Lehmann's bounds on two ¹Ag levels of Li₂⁴⁺ beside two charges −1/2 (60° rhombus, R = 0.8 bohr)

Two electrons move in the continuum around fixed point charges: Li(1), X(1), Li(2) and X(2) go round a rhombus of side R, whose angle at Li(1) is 60°, where R = 0.8. In atomic units Ĥ = h₁ + h₂ + 1/r₁₂, with h = −∇²/2 − 3/r_Li(1) + (1/2)/r_X(1) − 3/r_Li(2) + (1/2)/r_X(2). Energies omit the Coulomb energy among the centres, −4·(3/2)/0.8 + (1/4)/0.8 + 9/1.3856 ≈ −0.692. The point group is D2h, with Li(1) at (0.69, 0, 0), X(1) at (0, 0.40, 0), Li(2) at (−0.69, 0, 0) and X(2) at (0, −0.40, 0). In the sector ¹Ag (totally symmetric), the levels are E₀ ≤ E₁ ≤ …, with each multiplet counted once. Enclose the lowest few together.

Energy bounds are rounded outwards (lower ones and ρ down, upper ones up), and certified gaps are rounded up. The height above E₀ and its percentage come from the printed bounds.

The states of h below −0.64 are counted by the eigenvalues above 1 of its Birman–Schwinger kernel. Expanding that in 2024 Sturmians, with a bound on the rest, shows that eigenvalue number 30 is at most 0.986, so there are only 29: 7×ag + 5×b₃u + 5×b₁u + 5×b₂u + 2×b₂g + 2×b₁g + 2×b₃g + au. Gaussian orbitals |i⟩ approximate those, and 2×ag + b₂g + b₁g + b₃u + b₁u + b₂u more allow for correlation. Bounds on their residuals prove h ≥ Σ eᵢ|i⟩⟨i| − 0.64(1 − P), where P projects on all 36. These are the main ones used below, with their radius about the centre of |charge|, their mean inverse distance from each kind of centre (which shows where they sit) and their e:

orbital | √⟨r²⟩ | ⟨1/r_Li(1)⟩ | ⟨1/r_X(1)⟩ | e
1ag | 0.859 | 1.82 | 1.29 | −5.717
1b₃u | 0.937 | 1.92 | 1.13 | −5.093
2ag | 2.1 | 0.66 | 0.60 | −1.935
3ag | 1.8 | 0.78 | 0.79 | −1.699
2b₃u | 2.4 | 0.61 | 0.51 | −1.657
4ag | 2.6 | 0.45 | 0.47 | −1.223
5ag | 4.0 | 0.35 | 0.33 | −0.991

Without repulsion a configuration has its bare energy, the sum of its e. A state with an electron outside P is only known to lie above −5.717 − 0.64 = −6.357, a ceiling on every bound from these orbitals. Bazley's projection restores part of the repulsion: by Cauchy–Schwarz, 1/r₁₂ is at least the operator that is (Q r₁₂ Q)⁻¹ on a set Q of configurations and 0 elsewhere, so that replacement lowers every level.

Alone in Q, a configuration is lifted by 1/⟨r₁₂⟩, which is less than its true ⟨1/r₁₂⟩, while the others stay at their bare energies. The lowest few are:

sector | configuration | bare | ⟨r₁₂⟩ | bare + 1/⟨r₁₂⟩ | ⟨1/r₁₂⟩
¹Ag | (1ag)² | −5.717 − 5.717 = −11.434 | 1.092 | −10.52 | 1.30
¹Ag | (1b₃u)² | −5.093 − 5.093 = −10.186 | 1.171 | −9.33 | 1.32
¹Ag | 1ag 2ag | −5.717 − 1.935 = −7.652 | 2.095 | −7.17 | 0.634
¹Ag | 1ag 3ag | −5.717 − 1.699 = −7.416 | 1.773 | −6.85 | 0.795
¹Ag | 1ag 4ag | −5.717 − 1.223 = −6.940 | 2.579 | −6.55 | 0.452
¹Ag | 1b₃u 2b₃u | −5.093 − 1.657 = −6.750 | 2.344 | −6.32 | 0.598
¹Ag | 1ag 5ag | −5.717 − 0.991 = −6.708 | 3.859 | −6.45 | 0.343

That projection supplies a ρ ≤ Eₙ. Take the lowest n Ritz functions ψ of K correlated Gaussians, with upper bounds λ and residuals r = (Ĥ − λ)ψ. If their matrix of (Ĥ − x)(Ĥ − ρ) has k negative eigenvalues, then at least k levels lie between x and ρ, so Eₙ₋ₖ > x. That is Lehmann's bound. Even with half its kinetic energy, h is certified to stay above −11. So with T the electrons' kinetic energy and any s > 0, Ĥ + c ≥ (T + s)/2 for c = 22 + s/2. Dividing the product by Ĥ + c gives a weighted bound, in which (ρ + c)μ takes the place of ‖r‖² when x is near λ, for a certified μ ≥ 2⟨r|(T + s)⁻¹|r⟩. For comparison, "one by one" estimates the gap from applying that to single functions from the top down, each taking as its ρ the better of the result for the level above and Bazley's bound on it.

¹Ag has 9·10/2 (ag⊗ag) + 6·7/2 (b₃u⊗b₃u) + 6·7/2 (b₁u⊗b₁u) + 6·7/2 (b₂u⊗b₂u) + 3·4/2 (b₂g⊗b₂g) + 3·4/2 (b₁g⊗b₁g) + 2·3/2 (b₃g⊗b₃g) + 1·2/2 (au⊗au) = 124 configurations. With Q made from the lowest orbitals:

orbitals | size of Q | E₀ ≥ | E₁ ≥ | E₂ ≥
1 | 1 | −10.518 | −10.186 | −7.652
2 | 2 | −10.486 | −9.098 | −7.652
3 | 3 | −10.485 | −9.097 | −7.652
4 | 4 | −10.483 | −9.096 | −7.652
6 | 9 | −10.467 | −9.074 | −7.157
9 | 13 | −10.466 | −9.054 | −7.148
13 | 22 | −10.465 | −9.053 | −7.148
29 | 83 | −10.460 | −9.040 | −7.134
32 | 103 | −10.435 | −8.984 | −7.113
36 | 124 | −10.422 | −8.920 | −7.107

Take n = 2, ρ = −7.107, s = 5 and c = 24.5. In brackets is each Ritz value's gap to its weighted lower bound, with both rounded outwards:

K | λ₀ | λ₁ | seconds
8 | −10.352 (0.439) | −8.699 (1.333) | 0.3
16 | −10.375 (0.087) | −8.765 (0.258) | 0.7
32 | −10.380 (0.017) | −8.775 (0.038) | 2.0
64 | −10.3819 (0.0022) | −8.7764 (0.0065) | 7.2
128 | −10.38205 (0.00029) | −8.77670 (0.00074) | 26
256 | −10.382071 (0.000052) | −8.77672 (0.00013) | 110

At K = 256, the certified gaps compare with the estimates from the matrix's diagonal alone:

level | ‖r‖²/(ρ − λ) | unweighted gap | μ(ρ + c)/(ρ − λ) | weighted gap | one by one
E₀ | 0.479/3.275071 ≈ 0.15 | 0.15 | 9.58×10⁻⁶·17.393/3.275071 ≈ 5.1×10⁻⁵ | 0.000052 | 9.4×10⁻⁵
E₁ | 0.525/1.66972 ≈ 0.31 | 0.32 | 1.17×10⁻⁵·17.393/1.66972 ≈ 0.00012 | 0.00013 | 0.00012

level | leading configurations (uncertified) | best enclosure | height above E₀
E₀ | (1ag)² 87%, (1b₃u)² 12% | [−10.382123, −10.382071] | —
E₁ | (1b₃u)² 85%, (1ag)² 11% | [−8.77685, −8.77672] | [1.605221, 1.605403] (±0.0057%)